Enclosing the natural occupation numbers of 1,2,4,5-tetrazine

1,2,4,5-Tetrazine, C₂H₂N₄, is the planar ring N–N–CH–N–N–CH, numbered 1 to 6 in that order. The ring atoms lie on a circle in the yz plane, with z pointing from its centre to the middle of N1–N2 and numbers increasing from +z towards +y, and outside bonds are radial. Its bonds, and their symmetric copies, are N1–N2 = 1.31, N2–C3 = 1.33 and C–H = 1.09 Å. Ĥ is the Coulomb Hamiltonian of 6 π electrons (36 more are frozen) in 6 orbitals: π₁² π₂² π₃² of Hartree–Fock (RHF) in cc-pVDZ, and the 3 virtual π combinations closest to the STO-3G space. Its rounded integrals define a finite-basis problem, not the continuum one. Energies are in mEh, with totals counted from E(RHF) = −294.611 Eh. The Fock levels are π₁ −645, π₂ −489, π₃ −436 (31% each on C3 and C6), π₄ 112, π₅ 164 (35% each on C3 and C6) and π₆ 373 (19% each on C3 and C6). Percentages are uncertified weights of orbitals on atoms and, below, of vectors in excitations i → a of the RHF determinant (only the largest are listed).

ψ is the lowest of 52 ¹Ag states (in D₂h), and n₁ ≥ … ≥ n₆ are the eigenvalues of its spin-summed one-electron density matrix. Given sharp floors L under its energy and β under the next level, bound them from the energies E and occupations of trial states φ: Ritz vectors in the Hartree–Fock determinant's Krylov spaces. Bounds are rounded outwards. Widths are taken from the printed bounds; other table entries, intermediate steps and diagnostics use unrounded values.

As an exception, sums of occupations come from their rounded bounds. The margin (±) from Weyl's inequality is rounded up.

The second ¹Ag level (25% π₃ → π₆), rounded down, is β = 292. A verified Cholesky factorization of Ĥ − β plus a rank-one term proves that only ψ lies below it (this step needs the whole matrix, and is not timed below). A converged Temple bound gives L ≈ −89.085. By Eckart, the angle between φ and ψ has sin²θ ≤ (E − L)/(β − L). Half of any orbital's occupation is a probability, sin²α, and no measurement separates two states by more than their angle, so α moves by at most θ. By min–max this holds for each n_k.

Krylov 4 lies 0.53012 above L, so θ ≤ arcsin √(0.53012/381.085) ≈ 0.03731. Its n₄ = 0.1145 has α = 0.2416, so ψ's lies between 2 sin²(0.2416 − θ) and 2 sin²(0.2416 + θ), in [0.082, 0.152]. Its n₃ = 1.8937 has α = 1.3381, so ψ's lies between 2 sin²(1.3381 − θ) and 2 sin²(1.3381 + θ), in [1.857, 1.925]. Weyl's inequality with the trace distance gives only n₄ = 0.1145 ± 0.0746. The last column divides by the uncertified true n₄ = 0.116.
φ | dimension | ms to find φ | E − L | θ ≤ | true θ (uncertified) | n₃ of φ | of ψ | n₄ of φ | of ψ | width/n₄
RHF | 1 | <0.1 | 89.1 | 0.505 | 0.35 | 2 | [1.532, 2] | 0 | [0, 0.468] | 4.0
Krylov 2 | 2 | 0.3 | 15.1 | 0.201 | 0.15 | 1.9418 | [1.736, 2] | 0.0640 | [0, 0.276] | 2.4
Krylov 4 | 4 | 0.5 | 0.530 | 0.0374 | 0.023 | 1.8937 | [1.857, 1.925] | 0.1145 | [0.082, 0.152] | 0.60
Krylov 6 | 6 | 0.6 | 0.00890 | 0.00484 | 0.0037 | 1.8893 | [1.8848, 1.8937] | 0.1165 | [0.1119, 0.1211] | 0.079
Krylov 8 | 8 | 0.7 | 0.000419 | 0.00105 | 0.00088 | 1.8892 | [1.8881, 1.8902] | 0.1162 | [0.1152, 0.1173] | 0.018

With Krylov 8's θ ≤ 0.00105:
occupation | φ's natural orbital | in φ | α | in ψ
n₁ | 100% π₁ | 1.9550 | 1.4202 | [1.9543, 1.9557]
n₂ | 100% π₃ | 1.9075 | 1.3541 | [1.9066, 1.9084]
n₃ | 100% π₂ | 1.8892 | 1.3331 | [1.8881, 1.8902]
n₄ | 100% π₄ | 0.1162 | 0.2435 | [0.1152, 0.1173]
n₅ | 100% π₅ | 0.0894 | 0.2131 | [0.0885, 0.0903]
n₆ | 100% π₆ | 0.0427 | 0.1466 | [0.0420, 0.0434]

The weak occupations, from n₄ on, add up to [0.2457, 0.2510], while 6 less the others gives [0.2457, 0.2510]. Between 0.02 and 1.98, a common rule for choosing active orbitals, lie n₁ to n₆, and provably no others. Lowering L by 0.1 would widen n₄ to [0.101, 0.132], by 1 to [0.073, 0.169] and by 10 to [0.013, 0.310].